Charge transfer with three strictly correlated electrons on 7 sites of a simple cubic lattice

A finite lattice model has three electrons, at most one per site. The sites are A (1,1,0), B (0,0,1), C (1,0,1), D (0,1,1), E (1,1,1), F (0,1,2), G (1,1,2). The softened Coulomb pair energy 300/√(r² + 9) is rounded to w = 95, 90, 87, 83, 80 at squared distances r² = 1, 2, 3, 4, 5. For 0 ≤ x ≤ 0.9 the mean occupations are ρ = A 0.1 + x, B 0.2, C 0.3, D 0.3, E 1 − x, F 0.1 + x, G 1 − x. A plan is a mixture of configurations (lists of occupied sites) with these means, and V(x) is the least mean repulsion of any plan.

The pair energies are
   B  C  D  E  F  G
A 87 90 90 95 80 83
B    95 95 90 90 87
C       90 95 87 90
D          95 95 90
E             90 95
F                95

Lower bounds. For a potential u on the sites, let c be the least of repulsion minus summed u over the 35 configurations. Averaging over a plan gives V(x) ≥ c + Σ u_i ρ_i(x), a line of slope u_A + u_F − u_E − u_G. Each u below is optimal at the stated x, and a configuration that attains c is in brackets.
1. At x = 0, u = (1, 0, 8, 8, 23, 8, 16) has c = 265 − 32 = 233 (AEF) and Σuρ = 44.7 − 30x, so V ≥ 277.7 − 30x.
2. At x = 0.9, u = (0, 5, 5, 13, 13, 8, 6) has c = 257 − 13 = 244 (ABF) and Σuρ = 26.2 − 11x, so V ≥ 270.2 − 11x.
3. Lines 1 and 2 cross at x ≈ 0.39, where u = (1, 0, 8, 8, 18, 3, 11) has c = 263 − 20 = 243 (ACG) and Σuρ = 34.2 − 25x, so V ≥ 277.2 − 25x.
4. Lines 2 and 3 cross at x = 0.5, where u = (0, 5, 7, 11, 15, 6, 8) has c = 257 − 13 = 244 (ABG) and Σuρ = 30 − 17x, so V ≥ 274 − 17x.
5. Lines 2 and 4 cross at x ≈ 0.63, where u = (0, 5, 7, 15, 15, 10, 8) has c = 257 − 17 = 240 (ACF) and Σuρ = 31.6 − 13x, so V ≥ 271.6 − 13x.

Upper bounds. At both ends, and wherever the highest line changes, a plan attains it:
x = 0: 0.3 CEG + 0.3 DEG + 0.2 BEG + 0.1 AEG + 0.1 EFG costs 0.3·280 + 0.3·280 + 0.2·272 + 0.1·273 + 0.1·280 = 277.7.
Lines 1 and 3, x = 0.5/5 = 0.1: 0.3 DEG + 0.2 BEG + 0.2 CEG + 0.1 AEG + 0.1 AFG + 0.1 CEF costs 0.3·280 + 0.2·272 + 0.2·280 + 0.1·273 + 0.1·258 + 0.1·272 = 274.7.
Lines 3 and 4, x = 3.2/8 = 0.4: 0.4 AEF + 0.3 CDG + 0.2 BEG + 0.1 AFG costs 0.4·265 + 0.3·270 + 0.2·272 + 0.1·258 = 267.2.
Lines 4 and 5, x = 2.4/4 = 0.6: 0.2 ACF + 0.2 ADG + 0.2 AEF + 0.2 BEF + 0.1 AFG + 0.1 CDG costs 0.2·257 + 0.2·263 + 0.2·265 + 0.2·270 + 0.1·258 + 0.1·270 = 263.8.
Lines 5 and 2, x = 1.4/2 = 0.7: 0.3 ACF + 0.2 ADG + 0.2 BEF + 0.1 ADF + 0.1 AEF + 0.1 AFG costs 0.3·257 + 0.2·263 + 0.2·270 + 0.1·265 + 0.1·265 + 0.1·258 = 262.5.
x = 0.9: 0.3 ACF + 0.3 ADF + 0.2 ABF + 0.1 AEF + 0.1 AFG costs 0.3·257 + 0.3·265 + 0.2·257 + 0.1·265 + 0.1·258 = 260.3.
Mixing neighbouring plans attains it in between, so V is exact throughout. Its greatest sag below its end-to-end chord is 2.77, and relative to that the largest gap was 53% with 2 lines, 29% with 3 and 4.8% with 4.

At a kink two potentials are optimal, so their difference stops a combination of counts n from fluctuating:
x | slope | in every optimal plan
0.1 | −30 → −25 | n(EFG) = 2
0.4 | −25 → −17 | 4n(B) + 3n(DF) + n(AC) = 4, and also n(ABC) = 1
0.6 | −17 → −13 | n(DF) = 1
0.7 | −13 → −11 | n(AB) = 1
For any bias b between −25 and −17, V(x) − bx is least at x = 0.4.